Two qubits with antisymmetric exchange, and one mode with anisotropic coupling

With Pauli matrices X, Y, Z and an untruncated oscillator a, in units of a's quantum,
H = 0.25Z₁ + 0.5Z₂ + 0.25(X₁Z₂ − Z₁X₂) + a†a + [(0.8X₁ − 0.4iY₁ + 0.4X₂ − 0.2iY₂)a† + h.c.].
Bound the ground energy E from below, by sums of squares and by constraints on the ground state's moments.

Bounds are rounded outwards (lower ones down, upper ones up). Gaps and percentages come from the printed numbers, unless stated otherwise.

H is real. A Ritz state with up to 12 quanta gives E ≤ −1.75839247, which is S ≈ 0.846 below the uncoupled level at −0.9126. Dropping the square A†A with A = 0.8X₁ − 0.4iY₁ + 0.4X₂ − 0.2iY₂ + a leaves −1 − 0.39Z₁ + 0.34Z₂ − 0.64X₁X₂ + 0.25(X₁Z₂ − Z₁X₂) − 0.16Y₁Y₂, so E ≥ −2.1412, a gap of 0.45 S.

Any other squares A†A may be dropped too, if what remains acts on the qubits alone. Letting A combine a, a† and qubit operators of the same symmetry gives −1.8215, closing 84% of that gap. Further terms in A, the best pair first, with the runners-up in brackets:
Z₁a and Z₁a†: −1.7730, 96% closed (in their place, the pair with Z₁Z₂a would reach about −1.7776 and that with Y₁Y₂a −1.8018).
X₁a and X₁a†: −1.7605, 99% closed (in their place, the pair with iY₁a would reach about −1.7605 and that with X₁X₂a −1.7663).

Pruned and rounded, such a certificate is H = R + Σ Qᵢⱼvᵢ†vⱼ, with Q positive semidefinite and given by its lower triangle:
v = (X₁, iY₁, Z₁, X₂, iY₂, iY₁X₂, Z₁X₂, a, a†),
Q = [0.645; −0.116, 0.293; −0.006, −0.145, 0.081; 0.323, −0.012, −0.028, 0.173; −0.226, 0.004, 0.022, −0.12, 0.087; 0.066, 0.056, −0.037, 0.045, −0.033, 0.026; −0.006, −0.15, 0.082, −0.029, 0.023, −0.039, 0.087; 0.738, −0.279, 0.072, 0.346, −0.24, 0.04, 0.075, 0.928; 0.062, 0.121, −0.072, 0.054, −0.04, 0.04, −0.075, 0, 0.072].
Expanding reproduces H's terms with oscillators, here up to adjoints:
X₁a: 0.738 + 0.062 = 0.8
iY₁a: 0.279 + 0.121 = 0.4
X₂a: 0.346 + 0.054 = 0.4
iY₂a: 0.24 − 0.04 = 0.2
a†a: 0.928 + 0.072 = 1
Z₁a: 0.072 − 0.072 = 0
iY₁X₂a: −0.04 + 0.04 = 0
Z₁X₂a: 0.075 − 0.075 = 0
What remains is R = −1.464 + 0.368X₁ + 0.076Z₁ − 0.276X₂ + 0.26Z₂ − 0.272X₁X₂ + 0.25X₁Z₂ − 0.008Y₁Y₂ − 0.062Z₁X₂ + 0.046Z₁Z₂, whose lowest eigenvalue gives E ≥ −1.847. This short version closes 77% of the first gap.

Allowing every A that is linear in the oscillator is the same as minimizing ⟨H⟩ over moments of degree 2 with all ⟨A†A⟩ ≥ 0, and gives −1.7583976. An eigenstate also has ⟨[H, O]⟩ = 0, which that optimum violates. Of the most violated cases, these four gain most, with shares from unrounded bounds:
[H, Z₂a] = 0.2X₂ − 0.4iY₂ − 0.8X₁Z₂ + 0.4iY₁Z₂ − Z₂a + 0.5iZ₁Y₂a − 0.4(X₂a² − X₂a†a) − 0.8i(Y₂a² + Y₂a†a) has the mean −3.6e-4. Imposed alone, it closes under 1% of what is left.
[H, X₁Z₂a] = −0.8Z₂ + 0.2X₁X₂ − 0.4iX₁Y₂ − 0.4Z₁Z₂ − X₁Z₂a + 0.5iY₁Z₂a − 0.4(X₁X₂a² − X₁X₂a†a) − 0.8i(X₁Y₂a² + X₁Y₂a†a) + 0.8(Z₁Z₂a² − Z₁Z₂a†a) has the mean −3.5e-4. Imposed alone, it closes under 1% of what is left.
[H, X₂a] = −0.4 − 0.2Z₂ − 0.8X₁X₂ + 0.4iY₁X₂ − X₂a + iY₂a + 0.5iX₁Y₂a + 0.4(Z₂a² − Z₂a†a) has the mean −2.3e-4. Imposed alone, it closes under 1% of what is left.
[H, Z₁a] = 0.4X₁ − 0.8iY₁ − 0.4Z₁X₂ + 0.2iZ₁Y₂ − Z₁a − 0.5iY₁Z₂a − 0.8(X₁a² − X₁a†a) − 1.6i(Y₁a² + Y₁a†a) has the mean 2.6e-4. Imposed alone, it closes under 1% of what is left.
A ground state has ⟨O†[H, O]⟩ ≥ 0 as well, since O cannot lower its energy. One case limits the fourth moment:
O = a²: ⟨1.6X₁a†²a − 0.8iY₁a†²a + 0.8X₂a†²a − 0.4iY₂a†²a + 2a†²a²⟩ ≤ 0.

In the table O runs over the products whose commutator fits the degree, and ⟨Oᵢ†[H, Oⱼ]⟩ is a positive matrix.
constraints | moments | lower bound | gap/S | time
degree 2: squares | 51 | −1.7583976 | 6.1e-6 | 20 ms
and [H, O] | 51 | −1.7583962 | 4.4e-6 | 20 ms
and O†[H, O] | 51 | −1.7583962 | 4.4e-6 | 40 ms
degree 4: squares alone | 125 | −1.7583976 | 6.1e-6 | 30 ms
and O†[H, O] for O = a² | 125 | −1.7583972 | 5.6e-6 | 50 ms
and [H, O] | 125 | −1.7583942 | 2.0e-6 | 60 ms
and O†[H, O] | 125 | −1.75839253* | 7.1e-8 | 0.5 s
*Proved, but the solver was too inaccurate to tell whether these constraints give more.
Squares of degree 4 alone gain nothing, as their quartic terms cannot cancel. The solver's residuals are bounded with the ground state's ‖aᵏψ‖ ≤ 1.8ᵏ, which follows from taking those powers for O. Maximizing ⟨H⟩ under the last row's constraints gives E ≤ −1.75773 with no trial state.

With ⟨H⟩ held below the Ritz bound, the sixth row encloses these moments of the equal mixture of ground states:
moment | first row's optimum (uncertified) | proved
⟨Z₁⟩ | 0.069 | [0.0687, 0.0688]
⟨Z₂⟩ | −0.658 | [−0.6577, −0.6574]
⟨X₁Z₂⟩ | −0.632 | [−0.6325, −0.6322]
⟨Z₁X₂⟩ | 0.085 | [0.0846, 0.0848]
⟨X₁a⟩ | −1.057 | [−1.0570, −1.0568]
⟨iY₁a⟩ | −0.125 | [−0.1251, −0.1249]
⟨X₂a⟩ | −0.808 | [−0.8082, −0.8080]
⟨iY₂a⟩ | 0.020 | [0.0200, 0.0203]
⟨a²⟩ | 1.123 | [1.1227, 1.1229]